Moment hierarchy for a compass-type model on the J₁–J₂ diamond lattice, K = (1, 1, 0.5)

Spins 1/2 with Pauli matrices σ = (X, Y, Z) sit on the infinite J₁–J₂ diamond lattice. Its 3D cell has two sites (A1, A2), and A2(1,0,0) is A2 shifted by (1,0,0) cells. Each cell's 16 bonds form three symmetry classes:
class 1, K₁ = 1: x-bonds A1–A2, A1–A2(1,0,0), A1–A2(0,1,0), A1–A2(0,0,−1) (first neighbours, making a connected net)
class 2, K₂ = 1: y-bonds A1–A1(1,0,0), A1–A1(0,1,0), A1–A1(1,0,1), A1–A1(0,1,1), A2–A2(1,0,0), A2–A2(0,1,0), A2–A2(1,0,1), A2–A2(0,1,1) (second neighbours, making separate nets)
class 3, K₃ = 0.5: x-bonds A1–A1(0,0,1), A1–A1(1,−1,0), A2–A2(0,0,1), A2–A2(1,−1,0) (second neighbours, making sheets)
H = Σ K σᵞᵢσᵞⱼ counts each bond once. Here γ is the bond's own axis. Bound the ground-state energy per site, e.

Bounds and proved ranges are rounded outwards (lower ends down, upper ends up). Gaps and percentages come from the printed numbers.

Let k₁, k₂, k₃ be the means of ⟨σᵞσᵞ⟩ over each class. Then e = 2k₁ + 4k₂ + k₃. Squares give a first bound. Products are symmetrized, so that anticommuting strings cancel, and a string outside H is bounded by ±1.
Call A1 site 0 and A2, A2(1,0,0), A2(0,1,0), A2(0,0,−1), A1(1,0,0), A1(−1,0,0), A1(0,1,0), A1(0,−1,0), A1(1,0,1), A1(−1,0,−1), A1(0,1,1), A1(0,−1,−1), A1(0,0,1), A1(0,0,−1), A1(1,−1,0), A1(−1,1,0) sites 1 to 16, with T₁ = X₀X₁+X₀X₂+X₀X₃+X₀X₄, T₂ = Y₀Y₅+Y₀Y₆+Y₀Y₇+Y₀Y₈+Y₀Y₉+Y₀Y₁₀+Y₀Y₁₁+Y₀Y₁₂ and T₃ = X₀X₁₃+X₀X₁₄+X₀X₁₅+X₀X₁₆. For V = 9.24 + 0.95 T₁ + T₂ + 0.45 T₃,
  0 ≤ V² = 85.3776 + 17.556 T₁ + 18.48 T₂ + 8.316 T₃ + 0.9025 T₁² + 1.9 T₁T₂ + 0.855 T₁T₃ + T₂² + 0.9 T₂T₃ + 0.2025 T₃².
On average T₁ = 4k₁, T₂ = 8k₂, T₃ = 4k₃, T₁² ≤ 12 + 4k₃, T₁T₂ = 0, T₁T₃ ≤ 12 + 4k₁, T₂² ≤ 64, T₂T₃ = 0 and T₃² ≤ 16, so 73.644 k₁ + 147.84 k₂ + 36.874 k₃ ≥ −173.7076.
Multiplying by 0.02706 gives e ≥ −4.70053 + R, with the remainder R = 0.0072 k₁ − 0.00056 k₂ + 0.00219 k₃ (rounded away from zero). Since k₁ ≥ −1, k₂ ≤ 1 and k₃ ≥ −1, R ≥ −0.00995. So e ≥ −4.7105.

Any state bounds e from above. These repeat a unit along the given cell vectors, perhaps with commuting or disjoint gates on top, so that interval arithmetic can evaluate them on the infinite lattice.
optimized unit | repeated by | e ≤
four unentangled spins | (1,1,1) (1,−1,0) (0,0,1) | −4 + 10⁻⁶
four spins with 32 commuting gates exp(−iθSᶻSᶻ), one a bond, in local axes | (1,1,1) (1,−1,0) (0,0,1) | −4.0727
one 8-site cluster | (1,1,2) (1,1,0) (1,−1,0) | −4.0326
one 8-site cluster joined by two 4-site gates | (1,1,2) (1,1,0) (1,−1,0) | −4.0573

The matrix ⟨P†Q⟩ over any list of operators is positive semidefinite in every state. A ground state averaged over symmetries keeps its energy, so entries can be equated under translations and 16 point operations, and many vanish or coincide by spin symmetries and time reversal. Optimizing over the remaining entries, or moments, is a semidefinite program, whose dual certificate is verified in interval arithmetic. The list is centred on A1, with 1 included, and reach is the sum of an operator's sites' distances from the centre, in bonds. For example, with A1, A2, A1(1,0,0), A1(0,0,1) as sites 0 to 3, the matrix's real part includes
P \ Q | X₀ | X₁ | X₃ | iZ₀Y₂
X₀ | 1 | k₁ | k₃ | k₂
X₁ | k₁ | 1 | k₁ | 0
X₃ | k₃ | k₁ | 1 | 0
iZ₀Y₂ | k₂ | 0 | 0 | 1

rung | operators added (how many) | moments | e ≥ | relative gap to −4.0727 | uncertified k₁, k₂, k₃ | seconds
1 | X, Y, Z to reach 1 (51); H's own bond strings to reach 1 (16) | 29 | −4.4051 | 8.2% | −0.23, −0.93, −0.23 | <0.1
2 | X, Y, Z to reach 2 (249); H's own bond strings to reach 3 (214) | 804 | −4.3283 | 6.3% | −0.18, −0.94, −0.19 | 2
3 | other Pauli strings on bonds to reach 1 (128) | 1265 | −4.0824 | 0.24% | −0.06, −0.98, −0.03 | 3
4 | X, Y, Z to reach 3 (717); H's own bond strings to reach 4 (424); other Pauli strings on bonds to reach 2 (464) | 4387 | −4.0793 | 0.16% | −0.06, −0.98, −0.03 | 50

Starting from rung 3's −4.0824, each group of operators is either dropped or extended by one shell, and the extensions' gains were used to choose rung 4:
operators | e ≥ if dropped | next reach (how many) | moments | e ≥ if extended
X, Y, Z | −4.1160 | 3 (717) | 1492 | −4.0794
H's own bond strings | −4.0824 | 4 (424) | 2518 | −4.0824
other Pauli strings on bonds | −4.3283 | 2 (464) | 2719 | −4.0818
Dropping other Pauli strings on bonds costs most, 0.2459 or 2535% of that rung's gap. Of the extensions that were run, that of X, Y, Z gains most, 0.003 or 31% of that rung's gap.

Rung 4 raises the −4.7105 worked out above to −4.0793, with a separate certificate that isn't printed. So −4.0793 ≤ e ≤ −4.0727, which is 0.0727 to 0.0793 below the unentangled state's −4. Minimizing and maximizing a mean under rung 3 and e ≤ −4.0727 bounds it too.
symmetry-averaged mean | rung 4, uncertified | best trial state | proved range
k₁ | −0.063 | −0.058 | −0.091 to −0.039
k₂ | −0.981 | −0.983 | −0.992 to −0.962
k₃ | −0.031 | −0.025 | −0.065 to −0.005

At other values of K₃, rung 3 and a state with commuting gates, its repeating unit and angles chosen afresh for each row, give these bounds, beside the rung's uncertified means:
K₃ | e ≥ | e ≤ | relative gap | k₁ | k₂ | k₃
−0.1 | −4.0723 | −4.0647 | 0.19% | −0.07 | −0.98 | 0.02
0.1 | −4.0690 | −4.0623 | 0.16% | −0.07 | −0.98 | −0.0001
0.3 | −4.0723 | −4.0650 | 0.18% | −0.07 | −0.98 | −0.02
0.7 | −4.0999 | −4.0854 | 0.35% | −0.06 | −0.97 | −0.05
0.9 | −4.1255 | −4.1030 | 0.55% | −0.06 | −0.97 | −0.07
1.3 | −4.2068 | −4.1287 | 1.9% | −0.07 | −0.93 | −0.13